The best shape of cluster for the periodic Anderson model on the square lattice with diagonal bonds at n = 14/5

Spin-½ electrons move on an infinite two-dimensional lattice. Each site i also has a second orbital, labelled i′. The bond vectors, in the lattice basis, are of two types:
  α (sides): (1,0), (0,1), with t = 1
  β (diagonals): (1,1), (1,−1), with t = 0.25
Each site has eight bonds.

  H = −Σ_bonds t T_ij + Σ_sites [U₂ d_i′ + ε′ n_i′ − v T_ii′],

with T_ij = Σ_σ (c†_iσ c_jσ + h.c.), n_i = n_i↑ + n_i↓ and d_i = n_i↑ n_i↓. Here U₂ = 8, ε′ = −4 and v = 1.5. There are n = 14/5 electrons per site, and e is the ground-state energy per site.

Which of these clusters of four sites gives the highest lower bound on e? Sites are named by position, so 10 is the site at (1,0).
  (a) 00 02 11 21
  (b) 01 02 10 11
  (c) 00 01 02 11
  (d) 00 01 10 11

Bounds are rounded outwards (lower ones down, upper ones up). Gaps come from the printed numbers.

Averaging a ground state over the lattice's symmetries keeps its energy and gives equivalent terms equal means. So if a cluster operator h has the same total coefficient, for each type of term, as one cell of H − μ Σ (n_i + n_i′), then e − 2.8μ = ⟨h⟩, which is at least the lowest level λ of h over all sectors of particle number and Sᶻ. Each bound has its own best μ, and a cluster's means refer to a mixture of the lowest states of h with the right density. A cell has two α bonds and two β bonds, so with the sites numbered as listed, equal weights are:
cluster | bonds | shape | weight of a bond (α, β) | of a site
(a) | α 34, β 13 23 | star | 2, 1 | 1/4
(b) | α 12 14 34, β 13 24 | two triangles | 2/3, 1 | 1/4
(c) | α 12 23 24, β 14 34 | two triangles | 2/3, 1 | 1/4
(d) | α 12 13 24 34, β 14 23 | complete graph | 1/2, 1 | 1/4

Upper bounds come from trial states. Uncorrelated sites, filled at random so as to minimize just the on-site terms, have energy about −4.7211. A Hartree–Fock state (local spins up to 0.42 per orbital, a net spin of 0.40 per site) gives e ≤ −5.1301. Separate strips holding 5/8 of the bonds, in matrix-product states of bond dimension 50, give e ≤ −5.1028. A gap is the distance from a lower bound to −5.1301, relative to the energy −4.7211 + 5.1301 = 0.4090 gained over the uncorrelated sites.

Each bound is at its best μ. N lists the particle numbers in one optimal mixture, with uncertified probabilities.
cluster | equal weights | optimized weights | gap | N | seconds
(a) | −7.3573 | −6.2370 | 271% | 11 (0.80), 12 (0.20) | 13
(b) | −5.6307 | −5.5425 | 101% | 11 (0.80), 12 (0.20) | 8
(c) | −5.7015 | −5.5128 | 94% | 11 (0.80), 12 (0.20) | 15
(d) | −5.3753 | −5.3753 | 60% | 11 (0.80), 12 (0.20) | 3

Cluster (d) is best either way. Here a cluster with more bonds always gives the better optimized bound. Reweighting helps (a) most, by 1.1203.

The weights of (a), at μ = 3.76, round to
  h = −0.02(T_11′ + T_22′)/2 − 0.72 T_33′ − 0.76 T_44′ − 2 T_34 − 0.5(T_13 + T_23)/2 + 0.05(d_1′ + d_2′)/2 + 4.22 d_3′ + 3.73 d_4′ − 0.06(n_1′ + n_2′)/2 − 3.94 n_3′ − 3.76 n_4′ − 0.02(n_1 + n_2)/2 − 1.94 n_3 − 1.8 n_4.
With 0, 1, 2, … electrons the lowest levels are about 0.00, −4.61, −9.09, −12.77, −15.80, −16.58, −16.66, −16.70, −16.729, −16.750, −16.764, −16.766, −16.765, −16.762, −16.739, −15.95, −15.04. The proved minimum gives e ≥ −16.7659 + 3.76 × 2.8 = −6.2379. A separate certificate, not shown, has less rounded coefficients, and its own minimum over all particle numbers gives −6.2370.

The weights of (c), at μ = 3.59, round to
  h = −0.64(T_11′ + T_33′)/2 − 0.67 T_22′ − 0.19 T_44′ − 1.21(T_12 + T_23)/2 − 0.79 T_24 − 0.5(T_14 + T_34)/2 + 2.93(d_1′ + d_3′)/2 + 4.1 d_2′ + 0.97 d_4′ − 2.88(n_1′ + n_3′)/2 − 3.78 n_2′ − 0.93 n_4′ − 1.18(n_1 + n_3)/2 − 1.78 n_2 − 0.63 n_4.
The levels are about 0.00, −4.03, −6.96, −9.18, −10.72, −12.21, −13.19, −14.01, −14.64, −15.10, −15.38, −15.565, −15.565, −15.44, −15.29, −14.99, −14.36. The proved minimum gives e ≥ −15.5650 + 3.59 × 2.8 = −5.5130. A separate certificate with less rounded coefficients gives −5.5128.

For (d) the weights, at μ = 3.21, round to
  h = −1.5(T_11′ + T_22′ + T_33′ + T_44′)/4 − 2(T_12 + T_13 + T_24 + T_34)/4 − 0.5(T_14 + T_23)/2 + 8(d_1′ + d_2′ + d_3′ + d_4′)/4 − 7.21(n_1′ + n_2′ + n_3′ + n_4′)/4 − 3.21(n_1 + n_2 + n_3 + n_4)/4.
The levels are about 0.00, −2.32, −4.63, −6.50, −8.37, −10.17, −11.71, −12.53, −13.32, −13.84, −14.23, −14.363, −14.363, −14.05, −13.74, −13.31, −12.84. The proved minimum gives e ≥ −14.3633 + 3.21 × 2.8 = −5.3753.

The gap 0.2452 of (d) splits among the terms of H by the difference of their uncertified means:
term | coefficient per site | mean in the bound | in the best trial state | part of the gap
T_ii′ | −1.5 | 0.82145 | 0.74705 | 0.1116
T_ij on α bonds | −2 | 0.55613 | 0.35151 | 0.4092
T_ij on β bonds | −0.5 | −0.41170 | −0.19003 | −0.1108
d_i′ | 8 | 0.18219 | 0.13826 | −0.3514
n_i′ | −4 | 1.17357 | 1.12691 | 0.1866

Two shapes can share H, each adding its own λ. Pairing (d) with (c) gains nothing at this precision. No other pair was tried.

Result: −5.3753 ≤ e ≤ −5.1301, a gap of 60%. The lower bound comes from cluster (d), as worked above.

With U₂ tripled, the optimized bounds become (a) −5.1941, (b) −4.8215, (c) −4.8189 and (d) −4.8046, so the lead is unchanged.